Temple's bound with a proved gap for a 12-site piece of the triangular lattice in the Hubbard model

The sites, with one orbital each, lie on a triangular grid:

 1   2   3   4   5
   6   7   8   9  10
        11      12

The 21 nearest-neighbour bonds are 1–2–3–4–5, 6–7–8–9–10, 1–6, 2–6, 2–7, 3–7, 3–8, 4–8, 4–9, 5–9, 5–10, 7–11, 8–11, 9–12 and 10–12. The Hamiltonian is H = −t Σ hᵢⱼ + U Σ nᵢ↑nᵢ↓, where hᵢⱼ = Σσ (c†ᵢσ cⱼσ + h.c.) hops along a bond. Here t = 1 and U = 2, so energies are in units of t.

With four electrons and total spin 0, this finite lattice model has 1,716 multiplets, with energies E₀ ≤ E₁ ≤ …. We bound E₀ from both sides, using only products of the Hamiltonian with vectors.

Bounds are rounded outwards: lower ones (including Temple's ρ) down, and upper ones (the mean energies) up. Differences and percentages come from the printed numbers.

Temple's inequality says that a state with mean energy m and variance σ² gives E₀ ≥ m − σ²/(ρ − m), provided that m < ρ ≤ E₁. It follows from ⟨(H − E₀)(H − ρ)⟩ ≥ 0. A Ritz value for E₁ is an upper bound, so it can't serve as ρ. But the repulsion is positive, so no level Eⱼ falls as U grows, and at U = 0 all are known. The one-electron levels are −3.8786, −2.8781, −1.6662, −0.7721, −0.1205, 0.2007, 0.7496, 1.2041, 1.2959, 1.7160, 2.0422 and 2.1071. Listing their occupations from the lowest up, the free singlets begin:

level | occupations | energy
E₀ | 22 | −13.5134
E₁ | 211 | −12.3015
E₂ | 2101 | −11.4074
E₃ | 121 | −11.3010
E₄ | 202 | −11.0896
E₅ | 21001 | −10.7558

So ρ = −12.302 is valid at U = 2. The trial states are Lanczos vectors grown from the free ground singlet, which has Σ⟨nᵢ↑nᵢ↓⟩ = 0.0054 + 0.0456 + 0.0275 + 0.0298 + 0.0300 + 0.0218 + 0.0665 + 0.0343 + 0.0878 + 0.0272 + 0.0032 + 0.0087 = 0.3878, and so m ≈ −13.5134 + 2×0.3878. The tridiagonal matrix begins with −12.74, −3.13, −3.53, 2.44, −2.04 on its diagonal and 1.10, 2.51, 5.65, 5.89 beside it. Lehmann's bound is Temple's for the vector of the same Krylov space that makes it highest. Widths are shares of the 0.138 that m gains in all.

Lanczos steps | m ≥ E₀ | σ² | ρ − m | Temple | width | Lehmann | width
0 | −12.737 | 1.20 | 0.435 | −15.50 | 2002% | −15.50 | 2002%
1 | −12.861 | 0.0786 | 0.559 | −13.01 | 108% | −13.00 | 101%
2 | −12.870 | 0.0330 | 0.568 | −12.929 | 43% | −12.910 | 29%
3 | −12.8729 | 0.00841 | 0.5709 | −12.888 | 11% | −12.884 | 8.0%
4 | −12.87406 | 0.00278 | 0.57206 | −12.8790 | 3.6% | −12.8773 | 2.3%
6 | −12.874489 | 0.000283 | 0.572489 | −12.87499 | 0.36% | −12.87483 | 0.25%
8 | −12.87453064 | 0.000038 | 0.57253064 | −12.874598 | 0.049% | −12.874572 | 0.030%
10 | −12.874539 | 0.0000124 | 0.572539 | −12.874561 | 0.016% | −12.874549 | 0.0072%

Taking E₀ ≈ −12.874539, after one step the upper bound is off by 0.014 and Temple's by 0.14. The inequality allows the admixed states to sit at ρ, 0.573 above E₀, while their typical excitation energy σ²/(m − E₀) is 0.0786/0.014 ≈ 5.6. The numerical E₁ ≈ −11.640 in place of ρ would narrow Temple's last bracket by a factor of 2.16. Temple's last bound is −12.874561, and Lehmann's best gives −12.874549 ≤ E₀ ≤ −12.874539. This singlet is nondegenerate, with the next at least 0.572539 higher.